Saturation field of competing exchange on a modulated star lattice, J = (0.8, 0.6, −1, 0.5)

Spins 1/2 sit on an infinite star lattice with a periodic pattern of couplings. Its 2D cell has six sites (A1 to A4, B1, B2), and A4(−1,0) is A4 shifted by (−1,0) cells. Each cell's nine bonds form four symmetry classes:
class 1, J₁ = 0.8: A1–A3, A2–A4 (making dimers)
class 2, J₂ = 0.6: A1–B1, A2–B2, A3–B1, A4–B2 (making three-site paths)
class 3, J₃ = −1: A1–A2, A3–A4(−1,0) (making dimers)
class 4, J₄ = 0.5: B1–B2(0,−1) (making dimers)
H = Σ J Sᵢ·Sⱼ − h Σ Sᶻᵢ counts each bond once, with ħ = 1. Bound h*, the least h at which the fully polarized state is a ground state.

Bounds are rounded outwards (lower ones down, upper ones up). Gaps come from the printed bounds.

Let p₁, p₂, p₃, p₄ average the singlet projector Π = 1/4 − S·S by class, and n average ν = 1/2 − Sᶻ. A cell's energy exceeds the polarized state's by −1.6 p₁ − 2.4 p₂ + 2p₃ − 0.5 p₄ + 6hn. Since 0 ≤ Πᵢⱼ ≤ νᵢ + νⱼ, and the antiferromagnetic couplings sum to 1.4 at A1 and 1.7 at B1, h* ≤ 1.7.

Give a magnon, or one flipped spin, the amplitudes u = −1, −1, −1, −1, 3, 3 on A1, A2, A3, A4, B1, B2, changing sign with each step along the second axis. A bond's Π is then (Δu)²/2, and by class Σ(Δu)² is 0, 4 × 4² = 64, 0 and 36. So h* ≥ (0.6 × 64 + 0.5 × 36)/(2 × 22) = 141/110 > 1.281.

This optimized state lies below the polarized one for h under its entry, by interval arithmetic.
state | h* ≥
one magnon, with Bloch phases (0°, 180°) per cell | 1.283
A search for compact bound states of two, three or four magnons found none that beats one magnon.

Spread the coefficients of −1.6 p₁ − 2.4 p₂ + 2p₃ − 0.5 p₄ + 6hn over a cluster to make an operator W, perhaps with added terms whose weights cancel over equivalent places. If W ≥ 0, then summing its symmetry copies shows that no state lies below the polarized one, so h* ≤ h. Here is one of 12 clusters tried with tuned weights, the best trade-off of bound and simplicity in its size range:
I, B1 with its three neighbours and two further sites: B1, B2(0,−1), A1, A3, A2, A4(−1,0)
The table has the best h at which a search by Newton's method certified each, to 0.001, with the number of free weights in brackets.
cluster | sites | equal weights | tuned weights | added pair terms | added three-site terms | gap relative to 1.283 | seconds
I | 6 | 1.910 | 1.284 (2) | none free | none free | 0.078% | 0.6

At h = 1.29, number the sites of I from 1 to 6 and share out these weights evenly:
Π, class 1, total −1.6: −1.6 over 3–4
Π, class 2, total −2.4: −2.4 over 1–3, 1–4
Π, class 3, total 2: 2 over 3–5, 4–6
Π, class 4, total −0.5: −0.5 over 1–2
ν, A sites, total 5.16: 5.16 over 3, 4; 0 over 5, 6
ν, B sites, total 2.58: 2.08 over 1; 0.5 over 2
With 1 to 6 flipped spins, W's lowest levels are 0.0068, 0.25, 0.56, 1.0, 3.4, 7.7. Interval Cholesky factorization proves W ≥ 0.0068 outside the polarized state, where it vanishes, so h* ≤ 1.29. The table's 1.284 comes from a separate certificate at that h, with the weights tuned to seven decimals.

The best upper bound is the table's entry for I with tuned weights, whose certificate isn't printed. So 1.283 ≤ h* ≤ 1.284. The two sides are only 0.001 apart.